Classical Heisenberg spins on the Lieb lattice, with J₁, J₂ and J₃′

The infinite Lieb lattice consists of the integer points (x, y) with no odd coordinate (type A) or one (type B), with metric R² = x² + y². Each site has a classical unit vector S in three dimensions, and H = Σ J Sᵢ·Sⱼ, counting each pair once, with couplings labelled by symmetry class.

class | R² | example | pairs per site
1 | 1 | (0,0) to (1,0), A–B | 4/3
2 | 2 | (1,0) to (0,1), B–B | 4/3
3′ | 4 | (−1,0) to (1,0), B–B, a site at its midpoint | 2/3

Bound the ground-state energy per site, E₀, for (J₁, J₂, J₃′) = (4, 3, 3), (2, −1, 1), (−4, 1, 1) and (−5, 3, 5).

Decimal bounds are rounded outwards (lower ones down, upper ones up). Gaps come from the printed bounds.

The Luttinger–Tisza method relaxes |S| = 1 on every site to ⟨|S|²⟩ = 1 on average. The energy is then a quadratic form in Fourier modes, so E₀ ≥ min λ(k), where λ is the lowest eigenvalue of Λ = ½ Σ J e^(ik·r), summed over the separations r from one sublattice to another. Here k·r = ux + vy, and the sublattices are those of (0,0), (0,1) and (1,0). The nonzero upper entries are
Λ₁₂ = J₁ cos v
Λ₁₃ = J₁ cos u
Λ₂₂ = J₃′ cos 2v
Λ₂₃ = 2J₂ cos u cos v
Λ₃₃ = J₃′ cos 2u

Symmetric points of the zone, with some exact eigenvalues, are:
k₁ = (0°, 0°): J₃′ − 2J₂, and two more
k₂ = (90°, 0°): −J₃′, and two more
k₃ = (90°, 90°): −J₃′ (×2), 0

For (4, 3, 3), in terms of each class's mean C = ⟨Sᵢ·Sⱼ⟩, the energy per site is E = (16/3)C₁ + 4C₂ + 2C₃′ ≥ −34/3. A squared sum of the spins a, b, c, … of a cluster is never negative, and averaging it over the cluster's symmetry images constrains these means. Brackets give the classes of its pairs. Elaborate squares can do better than simple ones, but are listed only where they match the best bound from λ.
On the centred square a (0,−1), b (−1,0), c (0,0), d (1,0), e (0,1) [ac, bc, cd, ce in class 1; ab, ad, be, de in 2; ae, bd in 3′], ⟨|a + b + 2c + d + e|²⟩ = 8 + 16C₁ + 8C₂ + 4C₃′, so L₁ = 2 + 4C₁ + 2C₂ + C₃′ ≥ 0.
On the sites of L₁, L₂ = ⟨|a + b + c + d + e|²⟩ = 5 + 8C₁ + 8C₂ + 4C₃′ ≥ 0. So E + 3 = (2/3)L₁ + (1/3)L₂ ≥ 0.
In floating point, λ = −3, −3, −3 at the symmetric points. The least found is −3, at every k sampled.
Lyons and Kaplan fix ⟨|S|²⟩ on each type of site, so a shift of Λ’s diagonal that sums to zero costs unit spins nothing. Adding −2/9 on A and 1/9 on B lifts the least λ to −26/9, at every k sampled. A grid of N steps along each reciprocal period misses at most B(2π/N)²/8, where B sums bounds on Λ's second derivatives in those phases. With B = 11, the grid N = 512 (refined only where needed, in interval arithmetic) has the least λ = −26/9, and so proves E₀ ≥ −2.8891, in 5 s.
Coplanar spins at azimuth k·r + φ on the site at r (one φ for each sublattice), with k = (0°, 0°), φ = (0°, −109.5°, 109.5°), all at polar angle 90° (as whenever none is given), have C = (−0.333807, −0.777146, 1) and E ≤ −2.8888. So −2.8891 ≤ E₀ ≤ −2.8888. Relative to the size of the upper bound, the gaps were 292% (bonds), 3.8% (squares) and 0.010% (Lyons–Kaplan, all from the grid and rounding).

For (2, −1, 1), E = (8/3)C₁ − (4/3)C₂ + (2/3)C₃′ ≥ −14/3.
On the straight row a (−1,0), b (0,0), c (1,0) [ab, bc in 1; ac in 3′], ⟨|a + 2b + c|²⟩ = 6 + 8C₁ + 2C₃′, so L₃ = 3 + 4C₁ + C₃′ ≥ 0. So E + 10/3 = (2/3)L₃ + (4/3)(1 − C₂) ≥ 0.
Here λ = −3.3723, −1.5616, −1 at the symmetric points. The least found is −3.3723, at k₁. That is weaker than the bound so far. The eigenvector at (0°, 0°) would need |S|² = (1.24, 0.88, 0.88) on the sublattices.
Adding 2/3 on A and −1/3 on B lifts the least λ to −10/3, at k₁.
Collinear spins with k = (0°, 0°), φ = (0°, 180°, 180°) have C = (−1, 1, 1) and E = −10/3. So E₀ = −10/3. The gaps were 40% (bonds) and 0 (squares).

For (−4, 1, 1), E = −(16/3)C₁ + (4/3)C₂ + (2/3)C₃′ ≥ −22/3.
On the sites of L₁, ⟨|4c − a − b − d − e|²⟩ = 20 − 32C₁ + 8C₂ + 4C₃′, so L₄ = 5 − 8C₁ + 2C₂ + C₃′ ≥ 0. So E + 10/3 = (2/3)L₄ ≥ 0.
Here λ = −4.3523, −3.5311, −1 at the symmetric points. The least found is −4.3523, at k₁. That is weaker than the bound so far. The eigenvector at (0°, 0°) would need |S|² = (1.88, 0.56, 0.56) on the sublattices.
Adding 14/3 on A and −7/3 on B lifts the least λ to −10/3, at every k sampled.
Collinear spins with k = (0°, 0°), φ = (0°, 0°, 0°) have C = (1, 1, 1) and E = −10/3. So E₀ = −10/3. The gaps were 120% (bonds) and 0 (squares).

For (−5, 3, 5), E = −(20/3)C₁ + 4C₂ + (10/3)C₃′ ≥ −14.
On the sites of L₁, L₅ = ⟨|a + b − c + d + e|²⟩ = 5 − 8C₁ + 8C₂ + 4C₃′ ≥ 0.
On the sites of L₃, L₆ = ⟨|a − b + c|²⟩ = 3 − 4C₁ + 2C₃′ ≥ 0. So E + 9/2 = (1/2)L₅ + (2/3)L₆ ≥ 0.
Here λ = −3.4582, −5, −5 at the symmetric points. The least found is −5, at k₂ and k₃. That is weaker than the bound so far. The eigenvector at (90°, 35°) would need |S|² = (0, 0, 3) on the sublattices.
Adding −5/4 on A and 5/8 on B lifts the least λ to −35/8, at every k sampled. With B = 31/2, the grid N = 512 has the least λ = −35/8, and so proves E₀ ≥ −4.3753, in 4 s.
Coplanar spins with k = (71.8°, 71.8°), φ = (0°, 0°, 0°) have C = (0.31233, 0.09755, −0.80489) and E ≤ −4.3749. So −4.3753 ≤ E₀ ≤ −4.3749. The gaps were 220% (bonds), 2.9% (squares) and 0.0091% (Lyons–Kaplan, all from the grid and rounding).